Two-electron density-matrix bounds for 3-fluorocyclopropene (C₃H₃F) with C1–H1 and C2–H2 at 1.5 Å, (8e, 8o)

The model geometry is Cs, with these bond lengths in Å: C1–C2 1.31; C1–C3, C2–C3 1.48; C3–F 1.38; C1–H1, C2–H2 1.06; C3–H3 1.08. Angles: F–C3–C1 118°, H3–C3–C1 125°, H1–C1–C3 145°. Dihedrals: C2–C3–C1–H1 177°, F–C3–C1–C2 about −105°, H3–C3–C1–C2 about 110°. From there C1–H1 and C2–H2 are set to 1.5 Å, the pieces moving rigidly. H is the Coulomb Hamiltonian of 8 electrons in the 8 natural orbitals of a ¹A′ CASSCF/def2-SVP solution, with 11 inner orbitals (8 a′, 3 a″) kept full. This finite model is defined by its integrals in double precision, and its lower bounds say nothing about the continuum.

Orbitals (Cs labels; main atomic weights):
1 (a′): σ(C3–H3); H3 1s 43%, C3 2p 40%
2 (a′): σ(C1–H1, C2–H2); H1/H2 1s 43%, C1/C2 2p 36%
3 (a″): σ(C1–H1, C2–H2); H1/H2 1s 47%, C1/C2 2p 35%
4 (a′): mixed; C1/C2 2p 94%
5 (a″): mixed; C1/C2 2p 100%
6 (a′): σ*(C1–H1, C2–H2); H1/H2 1s 56%, C1/C2 2p 23%
7 (a″): σ*(C1–H1, C2–H2); H1/H2 1s 52%, C1/C2 2p 27%
8 (a′): σ*(C3–H3); H3 1s 53%, C3 2p 23%

The determinant Φ with occupations |22220000⟩ lies at −214.3831 hartree. E is H's lowest singlet eigenvalue, in millihartree (mEh) from there, and −E will be called the correlation energy. How closely does each positivity condition bound E, and what does it forbid?

Energy bounds are rounded outwards (lower ones down, upper ones up). The gaps and percentages that follow come from the printed numbers, and are rounded down where marked ≥.

⟨H⟩ is linear in the one- and two-electron density matrices (the moments), so its minimum under conditions that every state obeys is a lower bound, here certified in interval arithmetic. The minimizing moments are called the optimum. With annihilators a, occupations n = a†a and their total N, ⟨B†B⟩ ≥ 0 for any linear combination B of monomials aa (D), a†a† (Q) or a†a (G). For aaa (T1) or a†aa (T2), the three-electron terms cancel in ⟨B†B + BB†⟩ ≥ 0. The moments are spin-invariant, and obey the sum rules ⟨X(N − 8)⟩ = ⟨XS_z⟩ = 0 for X = 1 or a†a. So the 8 electrons form 10 singlet and 18 triplet pairs, as do the 8 holes. The 583 distinct moments fill blocks of these sizes.
operators | A′ | A″
D, Q, spin 0 | 21 | 15
D, Q, spin 1 | 13 | 15
G, spin 0 | 34 | 30
G, spin 1 | 34 | 30
T1, spin 1/2 | 85 | 83
T1, spin 3/2 | 25 | 31
T2, spin 1/2 | 260 | 252
T2, spin 3/2 | 110 | 114

H couples Φ by V = 138 mEh to a function with occupations |22202000⟩ that lies Δ = 679 above it, so those two alone reach about Δ/2 − √(V² + Δ²/4) = −27. Full CI (900 ¹A′ functions) gives a state Ψ with the leading weights |22220000⟩ 0.895, |22202000⟩ 0.032, |21120110⟩ 0.025, |02220002⟩ 0.0072, |20220200⟩ 0.0072, |22020200⟩ 0.0067 and occupations 1.983, 1.941, 1.938, 1.920, 0.080, 0.063, 0.058, 0.017. Ψ proves E ≤ −108.6749 and is numerically exact, so a lower bound's gap to that is its own slack. Among cheaper upper bounds, CISD (81 functions) gives −101.2, CISDT (289 functions) gives −101.3 and CISDTQ (611 functions) gives −108.481.

In the ladder, Pauli caps each spin orbital at one electron. An eigenvalue is the least value of a condition's mean square over B with coefficients of norm 1, and the last column has those below −10⁻⁵ of the next two conditions, at each optimum.
conditions | E ≥ | gap | gap over −E | seconds | eigenvalues
D | −2855 | 2746.3251 | 2527% | 0.1 | Q −3.0, G −12
D+Pauli | −2119 | 2010.3251 | 1850% | 0.1 | Q −1.0, G −4.0
DQ | −615 | 506.3251 | 466% | 0.1 | G −2.0, T1 −0.50
DG | −118.11 | 9.4351 | 8.7% | 0.2 | Q −0.039, T1 −0.039
DQG | −115.89 | 7.2151 | 6.6% | 0.2 | T1 −0.0090, T2 −0.015
DQG+T1 | −109.900 | 1.2251 | 1.1% | 0.5 | T2 −0.0030
DQG+T2 | −108.8691 | 0.1942 | 0.18% | 3.6 | –
DQG+T1+T2 | −108.8691 | 0.1942 | 0.18% | 4.0 | –

D alone lets orbital 1 [σ(C3–H3)] hold 3.98 electrons, and Pauli closes 27% of the D gap.

The D+Pauli optimum violates Q, for example on orbital 1 [σ(C3–H3)]. For B = a†₁↑a†₁↓, B†B = (1−n₁↑)(1−n₁↓) = 1 − n₁↑ − n₁↓ + n₁↑n₁↓ has the mean 0.008 in Ψ, but −0.981 in that optimum. In all, Q closes 75% of the D+Pauli gap. Imposing this inequality alone gives E ≥ −1848, or 18% of the gain from Q.

The DQ optimum violates G, for example on orbitals 2, 3 [σ(C1–H1, C2–H2)] and 4, 5 [mixed]. Take B₁ = a†₂↑a₄↑ and B₂ = a†₃↓a₅↓.
rounded mean of | Ψ | DQ
B₁†B₁ = (1−n₂↑)n₄↑ = n₄↑ − n₂↑n₄↑ | 0.028 | −0.005
B₂†B₂ = (1−n₃↓)n₅↓ = n₅↓ − n₃↓n₅↓ | 0.003 | −0.048
B₁†B₂ = a†₄↑a₂↑a†₃↓a₅↓ = −a†₃↓a†₄↑a₅↓a₂↑ | 0.000 | 0.554
The last column's −0.048 for B₂ is already impossible, and the cross term makes it worse. For B = B₁ − B₂, ⟨B†B⟩ = −0.005 − 0.048 − 2×0.554 = −1.161, against 0.031 in Ψ. In all, G closes 99% of the DQ gap. Imposing this 2×2 block alone gains next to nothing. All of G on these 4 orbitals gives E ≥ −433, or 36% of the gain from G.

The DG optimum violates Q, for example on orbitals 3 [σ(C1–H1, C2–H2)] and 4, 5 [mixed]. Take B₁ = a†₅↑a†₅↓, B₂ = a†₄↑a†₄↓ and B₃ = a†₃↑a†₃↓.
rounded mean of | Ψ | DG
B₁†B₁ = (1−n₅↑)(1−n₅↓) = 1 − n₅↑ − n₅↓ + n₅↑n₅↓ | 0.955 | 0.954
B₂†B₂ = (1−n₄↑)(1−n₄↓) = 1 − n₄↑ − n₄↓ + n₄↑n₄↓ | 0.035 | 0.040
B₃†B₃ = (1−n₃↑)(1−n₃↓) = 1 − n₃↑ − n₃↓ + n₃↑n₃↓ | 0.015 | 0.021
B₁†B₂ = a₅↓a₅↑a†₄↑a†₄↓ = a†₄↑a†₄↓a₅↓a₅↑ | −0.182 | −0.195
B₁†B₃ = a₅↓a₅↑a†₃↑a†₃↓ = a†₃↑a†₃↓a₅↓a₅↑ | −0.014 | −0.045
B₂†B₃ = a₄↓a₄↑a†₃↑a†₃↓ = a†₃↑a†₃↓a₄↓a₄↑ | 0.004 | −0.013
For B = B₁ + 4B₂ + 3B₃, the last column gives ⟨B†B⟩ = 0.954 + 16×0.040 + 9×0.021 − 8×0.195 − 6×0.045 − 24×0.013 = −0.359, against 0.206 in Ψ. In all, Q closes 24% of the DG gap. Imposing this 3×3 block alone gives E ≥ −117.88, or 10% of the gain from Q. All of Q on these 3 orbitals gives E ≥ −117.88, or 10% of that gain.

The DQG optimum violates T1, for example on orbitals 3 [σ(C1–H1, C2–H2)], 4, 5 [mixed] and 6 [σ*(C1–H1, C2–H2)]. Take B₁ = a₆↑a₄↓a₄↑ and B₂ = a₅↑a₄↑a₃↓ (braces are anticommutators).
rounded mean of | Ψ | DQG
{B₁†, B₁} = n₄↑n₄↓n₆↑ + (1−n₄↑)(1−n₄↓)(1−n₆↑) = 1 − n₄↑ − n₄↓ − n₆↑ + n₄↑n₄↓ + n₄↑n₆↑ + n₄↓n₆↑ | 0.061 | 0.063
{B₂†, B₂} = n₃↓n₄↑n₅↑ + (1−n₃↓)(1−n₄↑)(1−n₅↑) | 0.004 | 0.000
{B₁†, B₂} = −[n₄↑ + (1−n₄↑)]a†₄↓a†₆↑a₅↑a₃↓ = −a†₄↓a†₆↑a₅↑a₃↓ | 0.012 | 0.018
In the last column B₂ has a mean square of about zero, which by Cauchy–Schwarz leaves no room for such a cross term. For B = B₁ − 3B₂, ⟨B†B + BB†⟩ = 0.063 + 9×0.000 − 6×0.018 = −0.045, against 0.025 in Ψ. In all, T1 closes 83% of the DQG gap. Imposing this 2×2 block alone gives E ≥ −115.67, or 3.7% of the gain from T1. All of T1 on these 4 orbitals gives E ≥ −115.34, or 9.2% of that gain.

The DQG optimum violates T2, for example on orbitals 3 [σ(C1–H1, C2–H2)], 4, 5 [mixed] and 6 [σ*(C1–H1, C2–H2)]. Take B₁ = a†₆↓a₅↑a₃↑ and B₂ = a†₅↓a₅↑a₄↑.
rounded mean of | Ψ | DQG
{B₁†, B₁} = n₃↑n₅↑(1−n₆↓) + (1−n₃↑)(1−n₅↑)n₆↓ = n₆↓ + n₃↑n₅↑ − n₃↑n₆↓ − n₅↑n₆↓ | 0.051 | 0.051
{B₂†, B₂} = n₄↑n₅↑(1−n₅↓) + (1−n₄↑)(1−n₅↑)n₅↓ | 0.004 | 0.000
{B₁†, B₂} = −[n₅↑ + (1−n₅↑)]a†₃↑a†₅↓a₆↓a₄↑ = −a†₃↑a†₅↓a₆↓a₄↑ | 0.012 | 0.018
In the last column B₂ has a mean square of about zero, which by Cauchy–Schwarz leaves no room for such a cross term. For B = B₁ − 2B₂, ⟨B†B + BB†⟩ = 0.051 + 4×0.000 − 4×0.018 = −0.021, against 0.019 in Ψ. In all, T2 closes 97% of the DQG gap. Imposing this 2×2 block alone gives E ≥ −115.34, or 7.8% of the gain from T2. All of T2 on these 4 orbitals gives E ≥ −114.68, or 17% of that gain.

The DQG+T1 optimum violates T2, for example on orbitals 2, 3 [σ(C1–H1, C2–H2)], 4, 5 [mixed] and 6, 7 [σ*(C1–H1, C2–H2)]. Take B₁ = a†₅↓a₇↑a₄↑, B₂ = a†₇↓a₆↑a₃↑, B₃ = a†₆↓a₇↑a₃↑ and B₄ = a†₅↓a₅↑a₂↑, with {B₁†, B₂} = {B₂†, B₄} = {B₃†, B₄} = 0.
rounded mean of | Ψ | DQG+T1
{B₁†, B₁} = n₄↑(1−n₅↓)n₇↑ + (1−n₄↑)n₅↓(1−n₇↑) = n₅↓ − n₄↑n₅↓ + n₄↑n₇↑ − n₅↓n₇↑ | 0.06031 | 0.06186
{B₂†, B₂} = n₃↑n₆↑(1−n₇↓) + (1−n₃↑)(1−n₆↑)n₇↓ | 0.01586 | 0.01817
{B₃†, B₃} = n₃↑(1−n₆↓)n₇↑ + (1−n₃↑)n₆↓(1−n₇↑) | 0.01601 | 0.01168
{B₄†, B₄} = n₂↑n₅↑(1−n₅↓) + (1−n₂↑)(1−n₅↑)n₅↓ | 0.00515 | 0.00569
{B₁†, B₃} = −[n₇↑ + (1−n₇↑)]a†₄↑a†₆↓a₅↓a₃↑ = −a†₄↑a†₆↓a₅↓a₃↑ | 0.01184 | 0.01248
{B₁†, B₄} = [(1−n₅↓) + n₅↓]a†₄↑a†₇↑a₅↑a₂↑ = a†₄↑a†₇↑a₅↑a₂↑ | 0.01216 | 0.01376
{B₂†, B₃} = −[n₃↑ + (1−n₃↑)]a†₆↑a†₆↓a₇↓a₇↑ = −a†₆↑a†₆↓a₇↓a₇↑ | −0.01335 | −0.01196
For B = B₁ − 2B₂ − 3B₃ − 2B₄, the last column gives ⟨B†B + BB†⟩ = 0.06186 + 4×0.01817 + 9×0.01168 + 4×0.00569 − 6×0.01248 − 4×0.01376 − 12×0.01196 = −0.01102, against 0.00856 in Ψ. In all, T2 closes 84% of the DQG+T1 gap. Imposing this 4×4 block alone gives E ≥ −109.866, or 3.3% of the gain from T2. All of T2 on these 6 orbitals gives E ≥ −109.455, or 43% of that gain.

The optima's moments, here and above, are uncertified. In this selection, n with no arrow counts both spins, and S is an orbital's spin.
rounded mean of | Ψ | DQG+T1+T2 | DQG+T1 | DQG | DQ
n₁ | 1.983 | 1.983 | 1.983 | 1.983 | 1.952
n₂ | 1.941 | 1.940 | 1.939 | 1.937 | 1.003
n₃ | 1.938 | 1.938 | 1.936 | 1.933 | 1.000
n₄ | 1.920 | 1.920 | 1.918 | 1.910 | 1.018
n₅ | 0.080 | 0.081 | 0.082 | 0.089 | 0.983
n₆ | 0.063 | 0.063 | 0.065 | 0.068 | 1.000
n₇ | 0.058 | 0.058 | 0.060 | 0.061 | 0.997
n₈ | 0.017 | 0.017 | 0.017 | 0.017 | 0.047
a†₅↑a†₅↓a₄↓a₄↑ | −0.182 | −0.182 | −0.183 | −0.193 | −0.016
a†₈↑a†₈↓a₁↓a₁↑ | −0.089 | −0.089 | −0.089 | −0.090 | −0.149
a†₆↑a†₆↓a₂↓a₂↑ | −0.086 | −0.087 | −0.096 | −0.098 | 0.215
S₂·S₃ | −0.020 | −0.020 | −0.018 | −0.016 | 0.139

So −108.8691 ≤ E ≤ −108.6749. CISD provably holds at least 101.2/115.89 ≥ 87.3% of the correlation energy by DQG, and 101.2/108.8691 ≥ 92.9% by DQG+T1+T2.